Moment hierarchy for the mixed-spin (1, 1/2) Heisenberg model on the triangle-decorated honeycomb lattice, J = (0.6, 1)

Spins 1 (A sites) and 1/2 (B sites) sit on the infinite honeycomb lattice with an extra site joined to both ends of every bond. Its 2D cell has five sites (A1, A2, B1 to B3), and A2(−1,0) is A2 shifted by (−1,0) cells. Each cell's nine bonds form two symmetry classes:
class 1, J₁ = 0.6: A1–A2, A1–A2(−1,0), A1–A2(0,−1) (original bonds, making a connected net)
class 2, J₂ = 1: A1–B1(0,−1), A1–B2, A1–B3(−1,0), A2–B1, A2–B2, A2–B3 (making a connected net)
H = Σ J Sᵢ·Sⱼ counts each bond once, with ħ = 1. Bound the ground-state energy per site, e.

Bounds and proved ranges are rounded outwards (lower ends down, upper ends up), and a tiny safety margin can shift even round values. Gaps and percentages come from the printed numbers.

Let c₁, c₂ be the means of ⟨S·S⟩ over each class. Then e = 0.36 c₁ + 1.2 c₂. Squares give a first bound. Their four-spin terms cancel by S×S = iS, and an unbonded pair is given its extreme S·S.
Let S be A1's spin, and L₁ the sum over A2, A2(−1,0), A2(0,−1) and L₂ the sum over B1(0,−1), B2, B3(−1,0). For U = −4.7 S − 0.9 L₁ − L₂ + iS×(0.9 L₁ + L₂) and V = 4.7 + S·(0.9 L₁ + L₂),
  0 ≤ U†·U + V² = 66.27 + 22.95 S·L₁ + 25.2 S·L₂ + 2.43 L₁² + 5.4 L₁·L₂ + 3L₂².
On average S·L₁ = 3c₁, S·L₂ = 3c₂, L₁² ≤ 12, L₁·L₂ ≤ 3 + 3c₂ and L₂² ≤ 3.75, so 68.85 c₁ + 91.8 c₂ ≥ −122.88.
Let S be B1's spin, and L₂ the sum over A1(0,1), A2. For U = −1.9 S − 0.5 L₂ + iS×L₂ and V = 0.9 + S·L₂,
  0 ≤ U†·U + V² = 3.5175 + 5.5 S·L₂ + L₂².
On average S·L₂ = 2c₂ and L₂² = 4 + 2c₁, so 2c₁ + 11c₂ ≥ −7.5175.
Multiplying by 0.002719 and 0.0864 and adding gives e ≥ −0.98363 + R, with the remainder R = −0.000004 c₁ − 0.000005 c₂ (rounded away from zero). Since c₁ ≤ 1 and c₂ ≤ 1/2, R ≥ −0.00001. So e ≥ −0.9837.

Any state bounds e from above. These repeat a unit along the given cell vectors, perhaps with commuting or disjoint gates on top, so that interval arithmetic can evaluate them on the infinite lattice.
optimized unit | repeated by | e ≤
five unentangled spins | (1,0) (0,1) | −0.485 + 10⁻⁶
five spins with 9 commuting gates exp(−iθSᶻSᶻ), one a bond, in local axes | (1,0) (0,1) | −0.6340
one 11-site and one 9-site cluster | (2,−4) (1,0) | −0.6696
one 12-site, one 7-site and one 1-site cluster joined by two 4-site and three 3-site gates | (2,−2) (1,1) | −0.6906

The matrix ⟨P†Q⟩ over any list of operators is positive semidefinite in every state. A ground state averaged over symmetries keeps its energy, so entries can be equated under translations and 12 point operations, and many vanish or coincide by spin symmetries and time reversal. Optimizing over the remaining entries, or moments, is a semidefinite program, whose dual certificate is verified in interval arithmetic. Lists are centred on A1 and B1, with 1 included, and reach is the sum of an operator's sites' distances from the centre, in bonds. For example, with A1, A2, B2 as sites 0 to 2, the matrix's real part, summed over components, includes
P \ Q | S₀ | S₁ | S₂ | iS₀×S₁ | iS₀×S₂
S₀ | 2 | c₁ | c₂ | −c₁ | −c₂
S₁ | c₁ | 2 | c₂ | c₁ | 0
S₂ | c₂ | c₂ | 3/4 | 0 | c₂
iS₀×S₁ | −c₁ | c₁ | 0 | 4 − c₁ − ⟨(S₀·S₁)²⟩ | 2c₂ − Re⟨(S₀·S₁)(S₀·S₂)⟩
iS₀×S₂ | −c₂ | 0 | c₂ | 2c₂ − Re⟨(S₀·S₁)(S₀·S₂)⟩ | 1 − (1/2)c₂

rung | operators added (how many at each centre) | moments | e ≥ | relative gap to −0.6906 | uncertified c₁, c₂ | seconds
1 | Sᵢ to reach 1 (7+3) | 5 | −1.0951 | 59% | −0.96, −0.63 | <0.1
2 | Sᵢ to reach 4 (67+51) | 69 | −1.0951 | 59% | −0.96, −0.62 | <0.1
3 | Sᵢ·Sⱼ on bonds to reach 4 (27+15) | 108 | −1.0351 | 50% | −1.62, −0.38 | <0.1
4 | Sᵢ×Sⱼ on bonds to reach 5 (51+31) | 250 | −0.8087 | 17% | −0.59, −0.50 | 0.2
5 | rank-2 SᵢSⱼ on bonds to reach 4 (27+15) | 250 | −0.8087 | 17% | −0.59, −0.50 | 0.2
6 | products of spins two steps apart to reach 3 (108+48) | 768 | −0.7947 | 15% | −0.49, −0.52 | 1
7 | three-spin products to reach 3 (108+36) | 1375 | −0.7568 | 9.6% | −0.43, −0.50 | 3
8 | Sᵢ·Sⱼ on bonds to reach 8 (108+81); Sᵢ×Sⱼ on bonds to reach 9 (150+117); rank-2 SᵢSⱼ on bonds to reach 8 (108+81); products of spins two steps apart to reach 5 (315+180); three-spin products to reach 4 (156+68) | 4482 | −0.7533 | 9.1% | −0.42, −0.50 | 63
Rank 2 is the symmetric traceless part of the tensor product, and pairs two steps apart get all three products. Three-spin products live on connected triples, as Sᵢ(Sⱼ·Sₖ) and Sᵢ·(Sⱼ×Sₖ). The levels of a triangle require c₁ + 2c₂ ≥ −2, but rungs 1, 2 and 3 have −2.22, −2.20 and −2.38. Rung 4 has −1.59.

Starting from rung 7's −0.7568, each group of operators is either dropped or extended by one shell, and the extensions' gains were used to choose rung 8:
operators | e ≥ if dropped | next reach (how many) | moments | e ≥ if extended
Sᵢ | −0.7709 | 5 (103+83) | 1670 | −0.7567
Sᵢ·Sⱼ on bonds | −0.7631 | 5 (51+31) | 1478 | −0.7566
Sᵢ×Sⱼ on bonds | −0.7940 | 6 (63+41) | 1463 | −0.7563
rank-2 SᵢSⱼ on bonds | −0.7568 | 5 (51+31) | 1478 | −0.7568
products of spins two steps apart | −0.7639 | 4 (225+120) | 2039 | −0.7559
three-spin products | −0.7947 | 4 (156+68) | 2007 | −0.7557
Dropping three-spin products costs most, 0.0379 or 57% of that rung's gap. Of the extensions that were run, that of three-spin products gains most, 0.0011 or 1.7% of that rung's gap.

Rung 8 raises the −0.9837 worked out above to −0.7533, with a separate certificate that isn't printed. So −0.7533 ≤ e ≤ −0.6906, which is 0.2056 to 0.2683 below the unentangled state's −0.485. Diagonalizing 15 sites with periods (1,1) (1,−2) gives an uncertified −0.7286. Minimizing and maximizing a mean under rung 7 and e ≤ −0.6906 bounds it too.
symmetry-averaged mean | rung 8, uncertified | best trial state | proved range
c₁ | −0.417 | −0.458 | −0.997 to 0.250 (valid, but the solve stopped short)
c₂ | −0.502 | −0.438 | −0.651 to −0.276
S·S on A1–B1 (2 steps) | 0.040 | not run | −0.288 to 0.339
S·S on A1–A1(1,0) (2 steps) | 0.146 | not run | −0.544 to 0.887
S·S on A1–B1(1,−1) (3 steps) | 0.002 | not run | −0.455 to 0.440
S·S on A1–A2(1,−1) (3 steps) | −0.141 | not run | ≥ −1.345
S·S on A1–B1(−1,1) (4 steps) | 0.027 | not run | not run

At other values of J₁, rung 7 and a state with commuting gates, its repeating unit and angles chosen afresh for each row, give these bounds, beside the rung's uncertified means:
J₁ | e ≥ | e ≤ | relative gap | c₁ | c₂ | S·S on A1–B1
0 | −0.8481 | −0.7940 | 6.8% | 0.76 | −0.71 | −0.31
0.2 | −0.7622 | −0.6975 | 9.3% | 0.65 | −0.70 | −0.24
0.4 | −0.7307 | −0.6149 | 19% | −0.01 | −0.61 | −0.03
0.8 | −0.8291 | −0.7151 | 16% | −0.75 | −0.39 | 0.08
1 | −0.9315 | −0.8220 | 13% | −0.94 | −0.31 | 0.12
1.4 | −1.1797 | −1.0681 | 10% | −1.10 | −0.21 | 0.14